Bounds on the pair-binding energy of a nine-site piece of the triangular lattice in the attractive Hubbard model

The sites, with one orbital each, lie on a triangular grid:

 1   2   3
   4   5   6
     7   8   9

The 16 nearest-neighbour bonds are 1–2–3, 4–5–6, 7–8–9, 1–4, 2–4, 2–5, 3–5, 3–6, 4–7, 5–7, 5–8, 6–8 and 6–9. The Hamiltonian is H = −t Σ hᵢⱼ + Σ εᵢnᵢ + U Σ nᵢ↑nᵢ↓, where hᵢⱼ = Σσ (c†ᵢσ cⱼσ + h.c.) hops along a bond. Here t = −1 and U = −1, so energies are in units of |t|. The site energy εᵢ is 2 on sites 2, 4, 6 and 8, and 0 elsewhere.

E(N) is the lowest energy of this finite lattice model with N electrons and any spin. We bound Δ = E(8) + E(6) − 2E(7).

Bounds are rounded outwards (lower ones down, upper ones up). Differences and percentages come from the printed numbers.

The one-electron levels are −1.5475, −1 (twice), −0.5616, 0.5135, 1, 2, 3.5616 and 5.0340, so seven free electrons leave an open shell, with one in the orbital at −0.5616. Site by site, the frontier orbital is (0.66, −0.18, 0, −0.18, 0, 0.18, 0, 0.18, −0.66) at −0.5616.

energy | N = 6 | N = 7 | N = 8 | second difference
free electrons | −7.0950 | −7.6566 | −8.2182 | 0.0000
least interaction energy | −3 | −3 | −4 | −1
best determinant found (upper bounds) | −8.601 | −9.368 | −10.539 | −0.404
Lanczos vector (upper bounds) | −8.680 | −9.454 | −10.620 | −0.392

The Lanczos vectors have spins 0, 1/2 and 0. To prove Δ < 0, a lower bound on E(7) must exceed the mean of its neighbours' upper bounds, −9.65. For each N we minimize ⟨H⟩ over moments for which ⟨A†B⟩ is a positive semidefinite matrix and ⟨A†(Σnᵢ − N)⟩ = 0, averaging over the four permutations of the sites that preserve H, and verify the dual solution in interval arithmetic. For N = 7 every multiplet has a member with total Sᶻ = ½, so that is fixed too. Rung 0 draws A and B from 1, cᵢσ, nᵢ, nᵢ↑nᵢ↓, cᵢ↑cᵢ↓ and the spins Sᵢ, and each later rung adds a family, all together with adjoints, spin-rotated images and i ↔ j.

rung | added | most moments | seconds | E(6) ≥ | E(7) ≥ | E(8) ≥ | Δ ≥ | Δ ≤
0 | – | 166 | 0.2 | −10.096 | −10.657 | −12.219 | −3.407 | 2.014
1 | nᵢ↓cᵢ↑ on the 9 sites | 234 | 0.2 | −8.813 | −9.562 | −10.690 | −0.595 | −0.176
2 | c†ⱼ↓cᵢ↑cᵢ↓ on the 16 bonds | 684 | 0.7 | −8.788 | −9.530 | −10.681 | −0.561 | −0.240
3 | nᵢcⱼ↑ on the 16 bonds | 1378 | 2.5 | −8.722 | −9.485 | −10.651 | −0.465 | −0.330
4 | c†c and cc on all 36 pairs (the D, Q and G conditions) | 2428 | 12 | −8.687 | −9.462 | −10.629 | −0.408 | −0.376
5 | c†ₖ↓cᵢ↑cᵢ↓ on the 15 pairs i, k two bonds apart | 3221 | 22 | −8.685 | −9.459 | −10.625 | −0.402 | −0.382
6 | nᵢcₖ↑ on the 15 pairs i, k two bonds apart | 3826 | 42 | −8.684 | −9.458 | −10.624 | −0.400 | −0.384

Rung 1 is the first to prove Δ < 0, so no chemical potential makes N = 7 the ground state. Moving one electron between two separate copies that hold 7 each lowers their total energy by 0.384 to 0.400. The last brackets on the three energies are 0.004, 0.004 and 0.004 wide, which makes that on Δ 0.016 wide, or 4.1% of the trial states' |Δ|.

Rung 4 gives these bounds when it is told less about the sector. With only the mean number fixed, it admits an equal mixture of 6 and 8 electrons, so no list of operators could prove Δ < 0.

rung 4 with | E(6) ≥ | E(7) ≥ | E(8) ≥ | Δ ≥ | Δ ≤
no condition on Sᶻ | −8.687 | −9.496 | −10.629 | −0.408 | −0.308
only ⟨Σnᵢ⟩ = N | −8.688 | −9.668 | −10.630 | −0.410 | 0.036

These are some of the last rung's uncertified moments, with the symmetry-averaged trial states' in brackets.

moment | N = 6 | N = 7 | N = 8
⟨n₁⟩ | 0.425 (0.423) | 0.896 (0.895) | 1.410 (1.411)
⟨n₂⟩ | 0.266 (0.266) | 0.294 (0.294) | 0.310 (0.310)
⟨n₃⟩ | 1.389 (1.391) | 1.373 (1.375) | 1.342 (1.342)
⟨n₅⟩ | 1.306 (1.307) | 1.285 (1.286) | 1.255 (1.254)
Σ⟨nᵢ↑nᵢ↓⟩ | 1.746 (1.740) | 1.957 (1.949) | 2.562 (2.555)

Around other electron numbers, rung 4 gives:

N | E(N) ≥ | E(N) ≤ | Δ ≥ | trial Δ | Δ ≤
3 | −4.686 | −4.685 | – | – | –
4 | −6.157 | −6.152 | 0.343 | 0.349 | 0.359
5 | −7.275 | −7.270 | −0.304 | −0.292 | −0.282
6 | −8.687 | −8.680 | 0.623 | 0.636 | 0.650
7 | −9.462 | −9.454 | −0.408 | −0.392 | −0.376
8 | −10.629 | −10.620 | 1.064 | 1.077 | 1.095
9 | −10.714 | −10.709 | −0.229 | −0.216 | −0.206
10 | −11.018 | −11.014 | 1.115 | 1.125 | 1.133
11 | −10.199 | −10.194 | – | – | –